The best order of 5 unequal parallel dipoles on a ring

5 classical particles move on a circle of radius 1: 1 of kind A (moment q = 1), 1 of kind B (moment q = 2), 1 of kind C (moment q = 4), 1 of kind D (moment q = 6) and 1 of kind E (moment q = 9). A pair at chord distance r adds qq′/r³. Find the order in the ground state, and enclose its energy E₀.

Bounds, including the cost of other orders, are rounded outwards (lower ones down, upper ones up), and the closest rival's energy down and its slack up. Percentages come from the printed bounds.

Clusters first. Each pair is best off diametrically opposite, which gives AB 1 × 0.25, AC 1 × 0.5, AD 1 × 0.75, AE 1 × 1.125, BC 1 × 1, BD 1 × 1.5, BE 1 × 2.25, CD 1 × 3, CE 1 × 4.5, DE 1 × 6.75. So E₀ ≥ 21.625. The sum of a triple's three such pair energies has the minimum (certified as below) ABC 2.531 (×1), ABD 3.503 (×1), ABE 4.909 (×1), ACD 5.805 (×1), ACE 8.111 (×1), ADE 11.163 (×1), BCD 8.108 (×1), BCE 11.110 (×1), BDE 14.856 (×1), CDE 21.446 (×1). Each pair lies in 3 triples, and dividing the total by 3 gives E₀ ≥ 30.51. The 5 clusters of 4, divided by 3, give 40.85.

In a fixed cyclic order a pair's angle θ stays between 0 and 2π, and with r = 2 sin(θ/2) its energy has a second derivative of at least (3/32)qq′. Under shifts δ with Σqδ = 0, the pairs' Taylor terms ½ × (3/32)qq′(δ − δ′)² add up to (33/32)Σqδ², as Σq = 22. So trial angles with net torques G (per radian) bound their whole order by E ≥ E_trial − Σ (8/33)G²/q. Take ADCBE at 0, 63.3, 146.1, 211, 290 degrees. For each later particle, a row gives the distance, the pair energy and the torque on that particle, each calculated from the angles.
A₁ | 1.049, 5.19106, 12.6322 | 1.913, 0.57126, 0.2612 | 1.927, 0.27939, −0.1162 | 1.147, 5.96182, −12.7715
D₂ | 1.323, 10.37295, 17.6487 | 1.921, 1.69258, 0.7352 | 1.836, 8.72233, −5.6482
C₃ | 1.073, 6.47347, 15.2714 | 1.902, 5.23556, 2.5593
B₄ | 1.272, 8.74281, 15.9088
particle | G | slack
A₁ | −0.0057 | 7.9×10⁻⁶
D₂ | −0.1035 | 0.00043
C₃ | 0.0792 | 0.00038
B₄ | −0.0184 | 4.1×10⁻⁵
E₅ | 0.0484 | 6.3×10⁻⁵
The rows' pair energies sum to 12.00353 + 20.78786 + 11.70903 + 8.74281. The minimum for ADCBE is therefore in [53.24230, 53.24323].

trial for ADCBE | lower | upper | gap/E₀
equal spacing | −4 | 56 | 113%
equilibrium rounded to 5° | 51.6 | 53.4 | 3.4%
equilibrium rounded to 1° | 53.222 | 53.245 | 0.043%
equilibrium rounded to 0.1° | 53.24230 | 53.24323 | 0.0017%
Measured from the final upper bound, the cluster bounds leave 59%, 43% and 23%.

The closest rival, ACDBE, taken at 0, 56.6, 139.5, 211.4, 290.9, has the torques −0.021, 0.059, −0.101, 0.055, 0.008, so it can't go below its energy less its slack, 53.2909 − 0.0011 = 53.2898. Certifying all 12 orders (up to rotation and reflection) at their equilibria, in interval arithmetic, took 0.02 s.
rank | order | spacings, each to the nearest degree | E, at least
1 | ADCBE | 63, 83, 65, 79, 70 | 53.24315
2 | ACDBE | 57, 83, 72, 79, 69 | 53.2908
3 | ADBCE | 63, 71, 65, 92, 70 | 53.485
4 | ACEBD | 56, 91, 79, 72, 62 | 53.658
5 | ABDCE | 47, 70, 83, 92, 68 | 54.066
6 | ACBDE | 56, 64, 71, 100, 69 | 54.084
7 | ACBED | 55, 64, 79, 100, 61 | 54.214
8 | ABECD | 47, 78, 92, 83, 61 | 54.232
9 | ABCDE | 47, 63, 82, 100, 67 | 54.67
10 | ABEDC | 46, 77, 100, 82, 54 | 54.99
11 | ABCED | 46, 63, 91, 100, 60 | 55.14
12 | ABDEC | 46, 70, 100, 90, 54 | 55.29
The first equilibrium's energy is at most 53.24316. So 53.24315 ≤ E₀ ≤ 53.24316, and the ground state is ADCBE. Any inequivalent order costs at least 0.047 more, about 0.088% of E₀.